Cluster expansion of a lattice gas on the stuffed honeycomb lattice: how to share the energy among clusters

The infinite stuffed honeycomb lattice consists of the integer points (x, y), of type A where x − y is divisible by 3 and B elsewhere, with metric R² = x² + xy + y². Each site has an occupation n = 0 or 1, and H = Σ V nᵢnⱼ + Σ W nᵢnⱼnₖ − Σ μ nᵢ, counting each pair once, with couplings labelled by symmetry class. W acts on every image of the equilateral triangle (0,0), (1,0), (0,1) (2 per site).

class | R² | example | pairs per site
1 | 1 | (0,0) to (1,0), A–B | 2
1′ | 1 | (1,0) to (0,1), B–B | 1
2 | 3 | (2,0) to (0,1), B–B | 2

Bound the ground-state energy per site, E₀, for (V₁, V₁′, V₂, W, μ) = (−4, 2, 3, 1, 15), (4, 3, 1, −1, 14) and (10, −1, 10, −2, 60).

Lower bounds given as decimals are rounded down. Gaps come from the printed bounds.

With spatial averages θ = ⟨n⟩, P = ⟨nᵢnⱼ⟩ and T = ⟨nᵢnⱼnₖ⟩, the energy per site is E = 2V₁P₁ + V₁′P₁′ + 2V₂P₂ + 2WT − (1/3)μθ_A − (2/3)μθ_B. If a cluster's energy ε averages to E over its symmetry images, then E₀ ≥ min ε. Equal shares divide each coefficient by the number of such terms in the cluster. Optimized shares, from a linear program, move weight between terms that are congruent under the lattice's symmetries. Consistent marginals also allow differences of congruent products that are not in H, which average to zero too. Every bound is checked exactly on all states. The clusters need not be nested, and a site's letter also stands for its value.

sites | cluster | terms in θ_A, θ_B, P₁, P₁′, P₂, T | states up to symmetry
7 | a (1,0), b (2,0), c (0,1), d (1,1), e (2,1), f (0,2), g (1,2) | 1, 6, 6, 6, 6, 6 | 26
8 | a (1,−1), b (0,0), c (1,0), d (2,0), e (−1,1), f (0,1), g (1,1), k (0,2) | 2, 6, 8, 5, 6, 6 | 84
10 | a (1,−1), b (2,−1), c (0,0), d (1,0), e (2,0), f (−1,1), g (0,1), k (1,1), l (−1,2), m (0,2) | 4, 6, 14, 5, 6, 10 | 312
12 | a (0,−1), b (1,−1), c (−1,0), d (0,0), e (1,0), f (2,0), g (−1,1), k (0,1), l (1,1), m (2,1), o (0,2), p (1,2) | 2, 10, 12, 11, 14, 12 | 1104

The 7-site cluster can be checked by hand. The table below lists its states up to symmetry, with their sums of the terms in θ_A, θ_B, P₁, P₁′, P₂, T, and their energies.
For (−4, 2, 3, 1, 15), equal shares for (θ_A, θ_B, P₁, P₁′, P₂, T) are (−5, −5/3, −4/3, 1/3, 1, 1/3), which gives ε₁ ≥ −41/3.
For (4, 3, 1, −1, 14), equal shares are (−14/3, −14/9, 4/3, 1/2, 1/3, −1/3), which gives ε₂ ≥ −46/9.
For (10, −1, 10, −2, 60), equal shares are (−20, −20/3, 10/3, −1/6, 10/3, −2/3), which gives ε₃ ≥ −175/6.

abcdefg | sums of its terms | 3ε₁ | 18ε₂ | 6ε₃
0000000 | 0, 0, 0, 0, 0, 0 | 0 | 0 | 0
0000001 | 0, 1, 0, 0, 0, 0 | −5 | −28 | −40
0000011 | 0, 2, 0, 1, 0, 0 | −9 | −47 | −81
0000110 | 0, 2, 0, 0, 1, 0 | −7 | −50 | −60
0000111 | 0, 3, 0, 2, 1, 0 | −10 | −60 | −102
0001000 | 1, 0, 0, 0, 0, 0 | −15 | −84 | −120
0001001 | 1, 1, 1, 0, 0, 0 | −24 | −88 | −140
0001011 | 1, 2, 2, 1, 0, 1 | −31 | −89 | −165
0001110 | 1, 2, 2, 0, 1, 0 | −30 | −86 | −140
0001111 | 1, 3, 3, 2, 1, 2 | −35 | −84 | −170
0010100 | 0, 2, 0, 0, 0, 0 | −10 | −56 | −80
0010101 | 0, 3, 0, 1, 1, 0 | −11 | −69 | −101
0010111 | 0, 4, 0, 3, 2, 0 | −11 | −73 | −123
0011100 | 1, 2, 2, 0, 0, 0 | −33 | −92 | −160
0011101 | 1, 3, 3, 1, 1, 1 | −37 | −87 | −165
0011111 | 1, 4, 4, 3, 2, 3 | −39 | −79 | −175
0110001 | 0, 3, 0, 0, 3, 0 | −6 | −66 | −60
0110011 | 0, 4, 0, 2, 3, 0 | −9 | −76 | −102
0110110 | 0, 4, 0, 2, 2, 0 | −12 | −82 | −122
0110111 | 0, 5, 0, 4, 4, 0 | −9 | −80 | −124
0111001 | 1, 3, 3, 0, 3, 0 | −33 | −78 | −120
0111011 | 1, 4, 4, 2, 3, 2 | −38 | −76 | −150
0111110 | 1, 4, 4, 2, 2, 2 | −41 | −82 | −170
0111111 | 1, 5, 5, 4, 4, 4 | −40 | −68 | −160
1110111 | 0, 6, 0, 6, 6, 0 | −6 | −78 | −126
1111111 | 1, 6, 6, 6, 6, 6 | −39 | −54 | −150

For (−4, 2, 3, 1, 15), take vacancies only at (0,1), (2,1), with periods (2,2), (−2,4) (12-site 2×2 cell). Its moments (θ_A, θ_B, P₁, P₁′, P₂, T) are (1, 3/4, 3/4, 1/2, 1/2, 1/2), so E₀ ≤ −27/2. The table gives a lowest state of each cluster under equal shares, and its lower bounds. Gaps, in brackets, are relative to the ordering energy (a uniformly random configuration’s energy minus this one’s), −29/4 + 27/2 = 25/4. Consistent marginals gain nothing over optimized shares on these clusters. An entry “same” repeats the bound to its left.

sites | lowest state | equal | optimized
7 | 0111110 | −41/3 (2.7%) | same
8 | 11011111 | −208/15 (5.9%) | −27/2
10 | 1110110111 | −299/21 (12%) | −27/2
12 | 111101101111 | −13.671 (2.7%) | −27/2

So E₀ = −27/2. On 8 sites equal shares pick 11011111, which, averaged over the cluster's symmetries, gives ⟨bc⟩ = 1/2 but ⟨ab⟩ = 1, although these are congruent.

For (4, 3, 1, −1, 14), take vacancies only at (1,0), (0,1), (0,2), (1,2), with periods (3,0), (0,3) (9-site √3×√3 cell). Its moments are (1, 1/3, 1/3, 1/9, 0, 1/9), so E₀ ≤ −5. Gaps, in brackets, are relative to the ordering energy, −4 + 5 = 1. Consistent marginals gain nothing over optimized shares on these clusters.

sites | lowest state | equal | optimized
7 | 0011100 | −46/9 (11%) | same
8 | 11011011 | −56/9 (122%) | −5
10 | 1110110111 | −356/63 (65%) | −5
12 | 011100101101 | −5.646 (65%) | −5

So E₀ = −5. On 8 sites equal shares pick 11011011, which gives ⟨c⟩ = 0 but ⟨a⟩ = 1.

For (10, −1, 10, −2, 60), take vacancies only at (0,1), (0,2), with periods (3,0), (0,3) (9-site √3×√3 cell). Its moments are (1, 2/3, 2/3, 4/9, 1/3, 4/9), so E₀ ≤ −260/9. Gaps, in brackets, are relative to the ordering energy, −83/4 + 260/9 = 293/36. Consistent marginals gain nothing over optimized shares on these clusters.

sites | lowest state | equal | optimized
7 | 0011111 | −175/6 (3.4%) | same
8 | 11011011 | −30 (14%) | −260/9
10 | 0110111111 | −204/7 (3.1%) | −260/9
12 | 101101001111 | −32.840 (49%) | −260/9

So E₀ = −260/9.

The linear programs for the two largest clusters took 0.1 s on 10 sites and 0.5 s on 12 sites.